H at 2.5 bohr from a hard wall, in an electric field of 0.15: a lower bound from the local energy, built term by term

An electron moves at distance r from a nucleus of charge 1 fixed at the origin. An electric field of 0.15 is parallel to z. A hard wall confines it to z ≥ −2.5. E is the ground-state energy. In atomic units
  H = −∇²/2 + V, with V = 3z/20 − 1/r.
A large variational calculation gives E ≈ −0.483836 (computed). The task is to prove a lower bound without a basis set.

The configurations are |z| ≤ r with z ≥ −2.5. The lowest state is unique and has no nodes, so it is a function of r and z. With Δ = ∇²,
  |∇r|² = 1, |∇z|² = 1, ∇r·∇z = z/r, Δr = 2/r, Δz = 0.

The local energy of φ = exp(−S) is
  W = Hφ/φ = V + ΔS/2 − |∇S|²/2.
For any state ψ of this form, integration by parts gives ⟨ψ|H − W|ψ⟩ = ∫|∇ψ − ψ∇φ/φ|²/2 ≥ 0, so E ≥ inf W (Barta's inequality). Here S must be finite inside the region. It may have cusps, but no kink across a surface, which would add a delta function to W. W is concave in the coefficients of S, so optimizing them is a convex problem with one constraint for each configuration, and only a few constraints are active. Adding a multiple of f to S changes W at the rate Δf/2 − ∇S·∇f. It can raise the best bound by at most its coefficient times the sum of these rates, weighted by the active constraints' Lagrange multipliers. Limits are for ε → 0⁺. Where W diverges, the constraint is that its leading coefficient is not negative, and the rates are those of that coefficient. The rates use the printed coefficients. Multipliers and optimized values are only computed. The multipliers add up to 1, apart from those where W diverges, and negligible ones are left out. “Proved” means that W ≥ the bound, with its denominators cleared, was verified rigorously for all configurations by Bernstein subdivision. Proved bounds are rounded down, and the gaps and their percentages come from the bounds and E as printed.

Start with S = αr + βz + γ ln(2.5 + z), for which
  W = (α − 1)/r − α²/2 + 3z/20 − γ/(2(2.5 + z)²) − (β + γ/(2.5 + z))²/2 − αz(β + γ/(2.5 + z))/r.
With γ = −0.3, β = 0.3 and α = 1.02, E ≥ −0.614 is proved, which leaves a gap of 0.13 to the computed E.
At the optimum, the active constraints are:
  (1) r = 1.8, z = −1.8 (along −z): multiplier 0.41
  (2) r = 0.42, z = 0.42 (along +z): multiplier 0.38
  (3) r = 1/ε + 1.2, z = −1.2 (far away, at 90° to +z): W → −α²/2 − β²/2 − 10βγ/13 − 50γ²/169 − 50γ/169 − 9/50, multiplier 0.21
Constraint (1) lies on r = −z, where
  W = (1 − α)/z + 3z/20 − γ/(2(2.5 + z)²) − (α − β − γ/(2.5 + z))²/2.

Each new term comes from a scan of simple ones, with constants sized from the variational wave function. Every candidate in turn is added, with all the coefficients roughly optimized, and one is picked by how much of the gap it closes, with a penalty for a long Δf. The other candidates shown are sampled afterwards, favouring those that gain, but leaving out any that beat it or nearly tie. Pairs of the candidates shown are tried too, though some may be skipped. A pair is kept only if it looks clearly better than those tried that include the term picked and have no tiny coefficient. The search also tries dropping a term that it added earlier, or changing any constant in it. These tries are reported only when they are adopted.

Round 1. About 45 candidates are tried for a term δf, including these:
  f = ln(0.5 + r − z), Δf = 4/(r(1 + 2r − 2z)²).
  f = z²/(10 + r²), Δf = 2/(10 + r²) − 14z²/(10 + r²)² + 8r²z²/(10 + r²)³.
  f = ln(3 + r + z), Δf = 6/(r(3 + r + z)²).
  f = r²/(5 + r), Δf = 6/(5 + r) − 6r/(5 + r)² + 2r²/(5 + r)³.
  f = z²/(5 + r), Δf = 2/(5 + r) − 6z²/(r(5 + r)²) + 2z²/(5 + r)³.
  f = ln(5 + r − z), Δf = 10/(r(5 + r − z)²).
  f = ln(1 + r²), Δf = 6/(1 + r²) − 4r²/(1 + r²)².
With all the coefficients optimized again:
  f | rates at (1), (2), (3) | weighted sum | best δ | bound
  ln(0.5 + r − z) | −0.54, 4.8, 0 | 1.6 | 0.079 | −0.560
  z²/(10 + r²) | −0.27, −0.012, 0 | −0.12 | −1.1 | −0.545
  ln(3 + r + z) | 0.19, −0.15, 0 | 0.021 | no gain (meaning under about 1% of what is left to gain)
  r²/(5 + r) | −0.19, 0.33, −1.0 | −0.16 | −0.073 | −0.607
  z²/(5 + r) | −0.49, −0.039, 0 | −0.22 | −0.62 | −0.546
  ln(5 + r − z) | −0.23, 0.48, 0 | 0.088 | 1.9 | −0.543
  ln(1 + r²) | −0.63, 1.4, 0 | 0.27 | 0.031 | −0.605
Keep ln(5 + r − z), so that S = αr + βz + γ ln(2.5 + z) + δ ln(5 + r − z).
With δ = 2, γ = −0.5, β = 0.715 and α = 0.65, E ≥ −0.544 is proved, which leaves a gap of 0.060.
At the optimum, the active constraints are:
  (1) r = 0.82, z = 0.38 (at 62° to +z): multiplier 0.58
  (2) r = 1.4, z = −1.4 (along −z): multiplier 0.42

Round 2. About 45 candidates are tried for a term ηf, including these:
  f = z³/(5 + r)³, Δf = 6z/(5 + r)³ − 24z³/(r(5 + r)⁴) + 12z³/(5 + r)⁵.
  f = z², Δf = 2. It makes ε²W → −2η² at r = 1/ε, z = 1/ε, so η = 0.
  f = rz, Δf = 4z/r. It makes ε²W → −η²/2 at r = 1/ε, z = 0, so η = 0.
  f = 1/(7.5 + z), Δf = 2/(7.5 + z)³.
  f = z³/(5 + r)², Δf = 6z/(5 + r)² − 16z³/(r(5 + r)³) + 6z³/(5 + r)⁴.
  f = ln(10 + r²), Δf = 6/(10 + r²) − 4r²/(10 + r²)².
  f = ln(5 + r), Δf = 2/(r(5 + r)) − 1/(5 + r)².
With all the coefficients optimized again:
  f | rates at (1), (2) | weighted sum | best η | bound
  z³/(5 + r)³ | 0.0039, 0.012 | 0.0073 | 1.8 | −0.532
  1/(7.5 + z) | 0.0124, −0.0198 | −0.0011 | −30 | −0.522
  z³/(5 + r)² | 0.023, 0.063 | 0.040 | 0.31 | −0.533
  ln(10 + r²) | 0.10, 0.012 | 0.063 | 0.33 | −0.524
  ln(5 + r) | 0.0061, −0.042 | −0.014 | −1.5 | −0.525
Keep 1/(7.5 + z), so that S = αr + βz + γ ln(2.5 + z) + δ ln(5 + r − z) + η/(7.5 + z).
With η = −30, δ = 0.7, γ = −1, β = 0.12 and α = 0.894, E ≥ −0.523 is proved, which leaves a gap of 0.039.
At the optimum, the active constraints are:
  (1) r = 0.73, z = 0.28 (at 67° to +z): multiplier 0.55
  (2) r = 1.4, z = −1.4 (along −z): multiplier 0.26
  (3) r = 1.89, z = −0.44 (at 103° to +z): multiplier 0.19
  (4) r = 2.5, z = ε − 2.5 (at the wall, along −z): ε²W → −γ²/2 − γ/2, multiplier 0.028

Round 3. About 40 candidates are tried for a term ζf, including these:
  f = ln(10 + r²).
  f = ln(0.5 + r − z).
  f = z³/(5 + r)².
  f = ln(5 + r).
  f = z²/(10 + r²).
With all the coefficients optimized again:
  f | rates at (1), (2), (3), (4) | weighted sum | best ζ | bound
  ln(10 + r²) | 0.13, −0.024, −0.084, 0 | 0.049 | 0.27 | −0.510
  ln(0.5 + r − z) | 0.18, −0.61, −0.34, 0 | −0.12 | no gain
  z³/(5 + r)² | 0.021, 0.082, −0.026, 0 | 0.028 | 0.31 | −0.516
  ln(5 + r) | 0.037, −0.066, −0.073, 0 | −0.011 | −1.3 | −0.514
  z²/(10 + r²) | 0.064, −0.21, 0.065, 0 | −0.0071 | no gain
Keep ln(10 + r²), so that S = αr + βz + γ ln(2.5 + z) + δ ln(5 + r − z) + η/(7.5 + z) + ζ ln(10 + r²).
With ζ = 0.27, η = −22, δ = 1.5, γ = −1, β = 0.417 and α = 0.701, E ≥ −0.511 is proved, which leaves a gap of 0.027.
At the optimum, the active constraints are:
  (1) r = 1.56, z = 0.18 (at 83° to +z): multiplier 0.551
  (2) r = 1.47, z = −1.47 (along −z): multiplier 0.24
  (3) r = 0.56, z = 0.22 (at 67° to +z): multiplier 0.2
  (4) r = 0.05, z = −0.05 (along −z): multiplier 0.009
  (5) r = 2.5, z = ε − 2.5 (at the wall, along −z): ε²W → −γ²/2 − γ/2, multiplier 0.018

Round 4. About 35 candidates are tried for a term κf, including these:
  f = ln(2 + z²), Δf = 2/(2 + z²) − 4z²/(2 + z²)².
  f = r²/(5 + r).
  f = 1/(0.5 + r + z), Δf = −2/(r(0.5 + r + z)²) + 4/(0.5 + r + z)³ + 4z/(r(0.5 + r + z)³).
  f = r², Δf = 6. It makes ε²W → −2κ² at r = 1/ε, z = 0, so κ = 0.
  f = ln(2 + r²), Δf = 6/(2 + r²) − 4r²/(2 + r²)².
  f = z²/(1 + r²), Δf = 2/(1 + r²) − 14z²/(1 + r²)² + 8r²z²/(1 + r²)³.
  f = z³/(5 + r)³.
With all the coefficients optimized again:
  f | rates at (1), (2), (3), (4), (5) | weighted sum | best κ | bound
  ln(2 + z²) | 0.42, −0.78, 0.35, 0.45, 0 | 0.12 | 0.025 | −0.5086
  r²/(5 + r) | −0.0723, −0.0739, 0.283, 0.571, 0 | 0.0042 | no gain
  1/(0.5 + r + z) | 0.33, −2.7, 1.2, −80, 0 | −0.95 | −0.0062 | −0.5095
  ln(2 + r²) | −0.29, −0.30, 0.66, 1.5, 0 | −0.086 | −0.020 | −0.5095
  z²/(1 + r²) | 0.257, −0.928, 0.446, 0.892, 0 | 0.016 | no gain
  z³/(5 + r)³ | 0.0018, 0.017, 0.0032, −0.0011, 0 | 0.0057 | 1.9 | −0.5014
Keep z³/(5 + r)³, so that S = αr + βz + γ ln(2.5 + z) + δ ln(5 + r − z) + η/(7.5 + z) + ζ ln(10 + r²) + κz³/(5 + r)³.
With κ = 2, ζ = 0.24, η = −19, δ = 1.5, γ = −1, β = 0.466 and α = 0.704, E ≥ −0.502 is proved, which leaves a gap of 0.018.

In all, S = 0.704r + 0.466z − ln(2.5 + z) + 1.5 ln(5 + r − z) − 19/(7.5 + z) + 0.24 ln(10 + r²) + 2z³/(5 + r)³
gives E ≥ −0.502. The gap is 14% of the first one. Optimized, all the terms give −0.5014, and leaving out one that was added earlier would give:
  without ln(5 + r − z): −0.540
  without 1/(7.5 + z): −0.515
  without ln(10 + r²): −0.516